Two equal rooms joined by one door

The hard box 0 < x < 16, 0 < y < 9 has a thin hard wall at x = 8, open for 0 < y < 5. Bound the lowest levels of the continuum −∇².

Bounds, including those on the lowest level's shift, are rounded outwards (lower ones down, upper ones up). Gaps and the shift come from the printed numbers.

Without the wall, the first levels are 337π²/20736 = 0.1604 and 145π²/5184 = 0.27606. With the door shut, the first is 145π²/5184 = 0.27606. At energy E, the mode sin qy with q = mπ/9 has κ = √(q² − E), and with unit value at the wall and zero at both ends, its slope drops there by D = 2κ coth 8κ.

Weinstein's method lowers the levels by relaxing ψ = 0 on the wall to the single condition ∫gψ dy = 0. Take g = 6 on (5, 5.25) and 1 on (5.25, 9), so that G = ∫g sin qy dy = [6 cos(5q) − 5 cos(21q/4) − cos(9q)]/q. At E = 0.222:

m | κ | D | G | G²/D ≤
1 | 0.31647i | −0.9059 | 3.587 | −14.20
2 | 0.5152 | 1.031 | −3.306 | 10.61
3 | 0.9352 | 1.870 | 0.444 | 0.11
4 | 1.3144 | 2.629 | 0.785 | 0.24
5 | 1.6805 | 3.361 | 0.707 | 0.15
6 | 2.0407 | 4.081 | −1.910 | 0.90
7 | 2.3976 | 4.795 | 0.740 | 0.12
8 | 2.7525 | 5.505 | 0.910 | 0.16
9 | 3.106 | 6.212 | −0.466 | 0.04
10 | 3.4587 | 6.917 | −1.228 | 0.22

The later terms add at most 1.53, for a total of at most −0.12. A negative total means that the constraint removes the one level below E, so λ₁ ≥ 0.222. From above, let ψ solve −∇²ψ = Eψ in each room. Across the door it is piecewise linear, with 0 at the ends and 3 at 2.5 and 2 at 4.5. Its transform is F = [17/10 sin(5q/2) + 7/2 sin(9q/2) − 4 sin(5q)]/q². At E = 0.23:

m | κ | D | F | F²D ≤
1 | 0.328866i | −1.17404 | 7.08302 | −58.90
2 | 0.50733 | 1.0153 | 6.2420 | 39.56
3 | 0.9309 | 1.862 | 0.742 | 1.03
4 | 1.3113 | 2.623 | −1.617 | 6.86
5 | 1.678 | 3.356 | −0.219 | 0.17
6 | 2.0387 | 4.077 | 0.454 | 0.85
7 | 2.396 | 4.792 | −0.407 | 0.80
8 | 2.751 | 5.502 | −0.365 | 0.74
9 | 3.105 | 6.210 | 0.527 | 1.73
10 | 3.4576 | 6.915 | 0.413 | 1.18

The later terms add at most 4.76, for a total of at most −1.22. This has the sign of ∫|∇ψ|² − Eψ², so λ₁ ≤ 0.23. With several functions of each kind the sums become matrices, whose negative eigenvalues count the levels. The first row below starts afresh, with a constant g on each piece of wall and a single hat function in each door, and later rows subdivide these, most finely near the wall's tips. Levels that the first row already fixes to within 0.05% are left out.

functions g, ψ | λ₁ | λ₃ | λ₅ | λ₁'s gap/shift | time
1, 1 | 0.210 to 0.240 | 0.489 to 0.523 | 0.643 to 0.670 | 61% | 90 ms
4, 3 | 0.2256 to 0.2288 | 0.5064 to 0.5129 | 0.6552 to 0.6584 | 6.5% | 0.1 s
8, 7 | 0.22647 to 0.22706 | 0.5074 to 0.5085 | 0.6563 to 0.6569 | 1.2% | 0.1 s
15, 15 | 0.226681 to 0.226752 | 0.5076 to 0.5078 | 0.6566 to 0.6567 | 0.14% | 0.2 s

The shift of λ₁ from the shut room is 0.04930 to 0.04938, and the table divides by the first. This shift is also the splitting from the lowest odd state, since that ignores the door.